Sums of squares for the transverse-field Ising ladder

Each cell n ∈ ℤ has two spins ½, with Pauli matrices (Xₙ, Yₙ, Zₙ) and (X′ₙ, Y′ₙ, Z′ₙ), and

H = Σₙ [−XₙXₙ₊₁ − X′ₙX′ₙ₊₁ − 0.5 XₙX′ₙ − Zₙ − Z′ₙ].

Bound the ground-state energy per cell, e, by writing H as a constant plus squares.

Bounds are rounded outwards (lower ones down, upper ones up), but values after ≈ are rounded to the nearest. Gaps come from the printed numbers, unless stated otherwise.

Term by term, e ≥ −4.5. Anticommuting terms do better: (−X₁X₂ − Z₁)² = 2 and (−X′₁X′₂ − Z′₁)² = 2, which leaves −0.5X₁X′₁, so e ≥ −√2 − √2 − 0.5 ≥ −3.329.

A square A†A has a nonnegative mean, and a Pauli string's lies in [−1, 1]. Write ≃ for equality once summed over translates.
A = 6 − 8Z′₁ − X₁X′₁ + 6iY′₁X′₂ has A†A = 137 − 96Z′₁ − 12X₁X′₁ − 96X′₁X′₂ + 12X₁Z′₁X′₂.
B = 9 − 3Z₁ − 3Z₂ − 8X₁X₂ − Y₁Y₂ has B†B = 164 − 54Z₁ − 54Z₂ − 144X₁X₂ − 18Y₁Y₂ + 2Z₁Z₂ ≃ 164 − 108Z₁ − 144X₁X₂ − 18Y₁Y₂ + 2Z₁Z₂.
C = 3 − 2Z₁ − 3X₁X′₁ + Y₁Y₂ − iY′₁X′₂ has C†C = 24 − 12Z₁ − 18X₁X′₁ + 6Y₁Y₂ − 6X₁Z′₁X′₂.
The summand of H is then ≃ (1/96) A†A + (1/144) B†B + (1/48) C†C − 883/288 − (1/72) Z₁Z₂, so e ≥ −883/288 − 1/72 = −887/288 ≈ −3.0799.

A better choice:
D = 5 − 2Z₂ − 5X₁X₂ − 2iY₁X₂ has D†D = 58 − 20Z₁ − 20Z₂ − 50X₁X₂ − 8Y₁Y₂ ≃ 58 − 40Z₁ − 50X₁X₂ − 8Y₁Y₂.
E = 4Z₂ + 6iX′₁Y₂ − 11iY₂X′₂ + 6Y₂Y′₂ − X₂X₃ has E†E = 210 − 132Z′₂ + 48X′₁X₂ − 88X₂X′₂ − 132X′₁X′₂ − 22Z₂X′₂X₃ + 12X′₁Z₂X₃ ≃ 210 − 132Z′₁ − 88X₁X′₁ + 48X′₁X₂ − 132X′₁X′₂ − 22Z₁X′₁X₂ + 12X′₁Z₂X₃.
F = 2Z₂ − 6iX′₁Y₂ + 3Y′₁Y₂ + 3iY₂X′₂ − X₂X₃ has F†F = 59 − 36Z′₁ − 24X′₁X₂ + 12X₂X′₂ − 36X′₁X′₂ + 6Z₂X′₂X₃ − 12X′₁Z₂X₃ ≃ 59 − 36Z′₁ + 12X₁X′₁ − 24X′₁X₂ − 36X′₁X′₂ + 6Z₁X′₁X₂ − 12X′₁Z₂X₃.
G = 12 − 12Z₂ + 2iX′₁Y₂ + 4iY₂X′₂ + 4iY₁X₂ − 7X₂X₃ has G†G = 373 − 288Z₂ − 48X′₁X₂ − 96X₂X′₂ + 96Y₁Y₂ + 16X′₁X′₂ − 168X₂X₃ + 56Z₂X′₂X₃ + 28X′₁Z₂X₃ ≃ 373 − 288Z₁ − 96X₁X′₁ − 48X′₁X₂ − 168X₁X₂ + 96Y₁Y₂ + 16X′₁X′₂ + 56Z₁X′₁X₂ + 28X′₁Z₂X₃.
The summand of H is then ≃ 0.0156 D†D + 0.00536 E†E + 0.0081 F†F + 0.0013 G†G − 2.9932 − 0.0016 Z₁ − 0.00088 Z′₁ − 0.00072 X₁X′₁ − 0.00048 X′₁X₂ − 0.0016 X₁X₂ − 0.02168 X′₁X′₂ − 0.00348 Z₁X′₁X₂ − 0.00352 X′₁Z₂X₃, so e ≥ −3.02716, after subtracting the sizes of the leftover strings.

Matrix-product states of bond dimension χ give e ≤ −2.905 (χ = 2) and −2.9100 (χ = 4 to 32). From its unrounded means, the best has ⟨D†D⟩ = 0.17, ⟨E†E⟩ = 8.9, ⟨F†F⟩ = 2.3 and ⟨G†G⟩ = 29. With their weights these contribute 0.003 + 0.048 + 0.019 + 0.038 = 0.108 to its excess of about 0.117 over −3.02716, and the leftover strings the rest. The best product state found has −2.9000, which puts the correlation energy at about 0.0100. Gaps to −2.9100 below are fractions of that.

A semidefinite program finds the best squares built from all strings, of limited length, in a window of sites (ordered 1, 1′, 2, …), with leftover terms of H bounded by their size:

most factors | most sites spanned | window | strings | e ≥ | gap | time
1 | 1 | 4 | 13 | −3.070 | 16× | 0.02 s
1 | 1 | 12 | 37 | −2.968 | 580% | 0.03 s
2 | 2 | 4 | 40 | −3.014 | 10× | 0.03 s
2 | 2 | 10 | 112 | −2.938 | 280% | 0.2 s
2 | 3 | 6 | 100 | −2.931 | 210% | 0.1 s
3 | 3 | 4 | 112 | −3.014 | 10× | 0.08 s
3 | 3 | 6 | 208 | −2.929 | 190% | 0.7 s
2 | 3 | 10 | 184 | −2.9179 | 79% | 1 s
3 | 4 | 6 | 397 | −2.929 | 190% | 4 s

So −2.9179 ≤ e ≤ −2.9100. The lower bound comes from the row (2, 3, 10), by a separate certificate that is not printed. The row (2, 3, 6) falls from −2.931 to −2.933 when the squares may not use X′ₙXₙ₊₁ anywhere and −2.932 without XₙX′ₙ. Dropping XₙXₙ₊₁, X′ₙX′ₙ₊₁, the identity, Zₙ, Z′ₙ or Y′ₙX′ₙ₊₁ alone widens its unrounded gap by under 5%. Other strings, which it uses no more than these, were not tested.

uncertified mean | best row's optimum | trial state
XₙXₙ₊₁ | 0.819 | 0.829
X′ₙX′ₙ₊₁ | 0.819 | 0.829
XₙX′ₙ | 0.808 | 0.820
Zₙ | 0.438 | 0.421
Z′ₙ | 0.438 | 0.421
X′ₙXₙ₊₁ | 0.802 | 0.816
YₙYₙ₊₁ | −0.083 | −0.057
ZₙX′ₙXₙ₊₁ | 0.316 | 0.317
X′ₙZₙ₊₁Xₙ₊₂ | 0.323 | 0.322